H₂⁺ at a bond length of 2 in a spheroidal cavity: a moment bootstrap for the energy, and which identities to add

An electron moves around two fixed nuclei on the z axis: A, of charge 1, at z = −1, and B, of charge 1, at z = 1. Its distances are a from A and b from B. A hard wall confines it to a + b ≤ 3. E is the ground-state energy. In atomic units, without the constant Coulomb energy between A and B,
  H = −∇²/2 + V, with V = −1/a − 1/b.
A large variational calculation gives E ≈ 1.15451 (computed). The task is to prove a lower bound without a basis set.

Use the prolate spheroidal coordinates λ = (a + b)/2 and μ = (a − b)/2, and let p = λ² − μ², so that 1 ≤ λ ≤ 3/2, −1 ≤ μ ≤ 1 and V = −2λ/p. The lowest state is unique and has no nodes, so it is a function of λ and μ that is even in μ. With Δ = ∇²,
  |∇λ|² = (λ² − 1)/p, |∇μ|² = (1 − μ²)/p, ∇λ·∇μ = 0, Δλ = 2λ/p, Δμ = −2μ/p.

Let ψ be the lowest state, ⟨X⟩ the mean of X with weight |ψ|², and g = ∇ ln ψ. For any function f, ⟨f(H − E)⟩ = 0, which after integrating by parts reads
  ⟨f|g|²/2 + f(V − E) − Δf/4⟩ = 0.
For any vector field Y, integrating by parts gives
  ⟨Y·g + div Y/2⟩ = 0,
where div(h∇v) = ∇h·∇v + hΔv. Here Y and ∇f must stay bounded near the charges, have no jumps, and grow at most like a power, so that no boundary term is left. The bootstrap keeps a few of these identities, forgets that they come from a wave function, and allows any probability distribution of the configuration and of g that satisfies them. The bound is the lowest energy of any allowed distribution. An identity that this distribution already satisfies can't improve it alone. One that it violates may not either, if other distributions tie with it. To prove a bound, add the identities with multipliers, so that f and Y become sums. Completing the square in g gives
  ⟨f(V − E) − Δf/4 + div Y/2 − |Y|²/(2f)⟩ ≤ 0, provided that f ≥ 0.
So if the function in these brackets is nowhere negative with E₀ in place of E, then (E − E₀)⟨f⟩ ≥ 0, and E ≥ E₀. “Proved” means that this was verified rigorously for all configurations by Bernstein subdivision. Proved bounds are rounded down, and the gaps and their percentages come from the bounds and E as printed. Limits are for ε → 0⁺, and a vanishing probability can still add to a mean that is large there. The distributions are rounded, so they meet even the kept identities only to within about 3% of their terms.

Each round scans a list of 26 simple identities for single additions, taking each f with its matching Y. It also looks for groups, by adding all the identities up to some degree and, if they gain, dropping the least useful in turn. It sets aside additions that gain too little, are numerically doubtful, or would bring more than 6 new identities or 17 in all. Of the rest it keeps the one with the largest estimate of ln(old gap/new gap)/(n + 1), even if another has a better bound. Here n is the number of identities added, and the gap is to the computed E. Any other additions shown are picked afterwards, and only if their bounds are worse and don't nearly tie. The tests on the distributions also come afterwards, and play no part in the choice.

Start with (1) and (2):
  (1) f = 1: ⟨|g|²⟩/2 − 2⟨λ/p⟩ − E = 0.
  (2) Y = ∇λ: ⟨∇λ·g⟩ + ⟨λ/p⟩ = 0.
With f = 1 and Y = 2∇λ, E ≥ −2 is proved, which leaves a gap of 3.2 to the computed E.
The allowed distribution with the lowest energy is about this one (computed), which no wave function has:
  probability 0.86 at λ = 1.3, μ = 1 (on the axis, 0.30 from B), with g = −2∇λ
  probability 0.14 at λ = 1.2, μ = 1 (on the axis, 0.20 from B), with g = −2∇λ

Round 1. Some of the candidate identities, tested on this distribution with E = −2:
  (3) f = λ³: ⟨λ³|g|²⟩/2 + 3⟨λ/p⟩/2 − 3⟨λ³/p⟩ − 2⟨λ⁴/p⟩ − E⟨λ³⟩ = 0.
    Here the left side is 4.26 + 3.00 − 9.86 − 8.44 + 4.26 ≈ −6.78.
  (4) Y = λ³∇λ: ⟨λ³∇λ·g⟩ + 5⟨λ⁴/p⟩/2 − 3⟨λ²/p⟩/2 = 0.
    Here the left side is −4.3 + 10.5 − 3.8 ≈ 2.4.
  (5) Y = λ∇λ: ⟨λ∇λ·g⟩ + 3⟨λ²/p⟩/2 − ⟨1/p⟩/2 = 0.
    Here the left side is −2.57 + 3.85 − 0.78 ≈ 0.50.
  (6) Y = μ∇μ: ⟨μ∇μ·g⟩ + ⟨1/p⟩/2 − 3⟨μ²/p⟩/2 = 0.
    Here the left side is 0 + 0.78 − 2.35 ≈ −1.57.
Adding identities to those kept so far would give (computed):
  (3) and (4): E ≥ 0.1
  (5): no gain (meaning under about 1% of what is left to gain)
  (6): E ≥ −1.1
Keep (3) and (4). Leaving one of them out would give, for example (computed):
  (3) alone: E ≥ −1.4
  (4) alone: E ≥ −1.8
With f = 1 − 0.29λ³ and Y = (1.5 − 0.4λ³)∇λ, E ≥ 0.1 is proved, which leaves a gap of 1.1.

Round 2. Some of the candidate identities:
  (7) f = λ: ⟨λ|g|²⟩/2 − ⟨λ/p⟩/2 − 2⟨λ²/p⟩ − E⟨λ⟩ = 0.
  (8) f = λ²: ⟨λ²|g|²⟩/2 + ⟨1/p⟩/2 − 3⟨λ²/p⟩/2 − 2⟨λ³/p⟩ − E⟨λ²⟩ = 0.
  (9) Y = λ²∇λ: ⟨λ²∇λ·g⟩ + 2⟨λ³/p⟩ − ⟨λ/p⟩ = 0.
Adding identities to those kept so far would give (computed):
  (5): E ≥ 0.16
  (6): E ≥ 0.15
  (5), (6), (7), (8) and (9): E ≥ 0.67
Keep (5), (6), (7), (8) and (9). With f = 1 − 2.55λ + 2.2λ² − 0.6294λ³ and Y = (1.6254 − 5λ + 5λ² − 1.59λ³)∇λ + 0.008μ∇μ, E ≥ 0.65 is proved, which leaves a gap of 0.50.
One more round was tried, but did not end in a better proved bound.

With 9 identities, the gap is 16% of the first one.